Three strictly correlated electrons in a dot of 13 squares

In the continuous plane, the density ρ is constant on unit squares, listed with their lowest corners: A (0,0) 0.2, B (1,0) 0.2, C (2,0) 0.3, D (0,1) 0.1, E (1,1) 0.2, F (2,1) 0.3, G (3,1) 0.4, H (0,2) 0.1, J (1,2) 0.2, K (2,2) 0.3, L (3,2) 0.4, M (0,3) 0.1, P (1,3) 0.2. Pairs at distance d repel with w = 1/d. V is the least mean repulsion of any plan, a joint distribution of the 3 positions with density ρ.

Bounds on V are rounded outwards (lower ones down, upper ones up). Gaps come from the printed numbers.

With ∫rρ = (6.5, 5.4) and ∫r²ρ = 30.200, the mean d² of a pair is at most (30.200 − 71.41/3) ≈ 6.397, which would need a fixed centre of mass. As w is falling and convex in d², V ≥ 1.186.

A plan on cell centres becomes a continuous one, with the same distances, when all particles slide together across their cells. This one gives V ≤ 1.407:
probability | cells | d² | repulsion, rounded
0.2 | AFL | 5, 13, 2 | 0.4472 + 0.2774 + 0.7071 = 1.4317
0.1 | BGJ | 5, 4, 5 | 0.4472 + 0.5000 + 0.4472 = 1.3944
0.1 | BGK | 5, 5, 2 | 0.4472 + 0.4472 + 0.7071 = 1.6015
0.1 | CHK | 8, 4, 4 | 0.3536 + 0.5000 + 0.5000 = 1.3536
0.1 | CJL | 5, 5, 4 | 0.4472 + 0.4472 + 0.5000 = 1.3944
0.1 | CKM | 4, 13, 5 | 0.5000 + 0.2774 + 0.4472 = 1.2246
0.1 | DFL | 4, 10, 2 | 0.5000 + 0.3162 + 0.7071 = 1.5233
0.2 | EGP | 4, 4, 8 | 0.5000 + 0.5000 + 0.3536 = 1.3536

For a lower bound, take any plan and round each coordinate up or down at random, independently and without bias, to a mesh of spacing h. That adds a variance of h²/6 on average, so if w″ ≤ κ the repulsion rises by at most κh²/6 for each pair and axis, or κh² in all. Lowering 1/d to (3c² − d²)/(2c³) for d < c makes κ = 2/c³. Whatever the plan, each cell's weight goes equally to its corners, giving node occupations m. So for any potential u on the nodes, the rounded plan costs at least the mesh bound, Σmu + min(repulsion − Σu), minimized over all their configurations. For h = 1 and c = 2.4, with an optimal u rounded:
y = 0, x = 0, 1, 2, 3: m = 0.05, 0.1, 0.125, 0.075; u = 0.033, 0.199, 0.283, 0.229
y = 1, x = 0, 1, 2, 3, 4: m = 0.075, 0.175, 0.25, 0.25, 0.1; u = 0.152, 0.375, 0.502, 0.462, 0.24
y = 2, x = 0, 1, 2, 3, 4: m = 0.05, 0.15, 0.25, 0.35, 0.2; u = 0.173, 0.424, 0.588, 0.507, 0.294
y = 3, x = 0, 1, 2, 3, 4: m = 0.05, 0.15, 0.175, 0.175, 0.1; u = 0.122, 0.317, 0.424, 0.386, 0.205
y = 4, x = 0, 1, 2: m = 0.025, 0.075, 0.05; u = 0, 0.122, 0.183
Rounded down, Σmu is 1.1058 and the minimum is 0.0910, with particles at (0, 1), (3, 1) and (3, 3).

Finer meshes, with upper bounds from sliding plans across cells of side h (the best of which stands for V in gap/V), give
h | nodes | c | mesh bound | κh², rounded up | V ≥ | V ≤ | gap/V | time
1 | 22 | 2.4 | 1.196 | 0.145 | 1.051 | 1.407 | 27% | 0.03 s
1/2 | 69 | 2.1 | 1.264 | 0.054 | 1.210 | 1.334 | 9.4% | 0.1 s
1/3 | 142 | 2 | 1.280 | 0.028 | 1.252 | 1.323 | 5.4% | 0.5 s
1/4 | 241 | 1.9 | 1.292 | 0.019 | 1.273 | 1.319 | 3.5% | 2 s
1/6 | 517 | 1.9 | 1.2944 | 0.0081 | 1.2863 | 1.3160 | 2.3% | 19 s

Averages over the finest plan (uncertified):
one electron in | the others' centre | nearest neighbour
A, around (0.5, 0.5) | (2.9, 2.0) | 2.4
B, around (1.5, 0.5) | (2.4, 2.4) | 2.1
C, around (2.5, 0.5) | (2.1, 2.4) | 2.0
D, around (0.5, 1.5) | (2.9, 1.9) | 2.3
E, around (1.5, 1.5) | (2.7, 2.2) | 1.9
F, around (2.5, 1.5) | (1.9, 2.1) | 1.9
G, around (3.5, 1.5) | (1.5, 1.9) | 1.9
H, around (0.5, 2.5) | (2.9, 1.7) | 2.4
J, around (1.5, 2.5) | (2.7, 1.3) | 2.0
K, around (2.5, 2.5) | (1.9, 1.2) | 1.8
L, around (3.5, 2.5) | (1.7, 1.5) | 1.9
M, around (0.5, 3.5) | (2.7, 1.5) | 2.7
P, around (1.5, 3.5) | (2.4, 1.3) | 2.3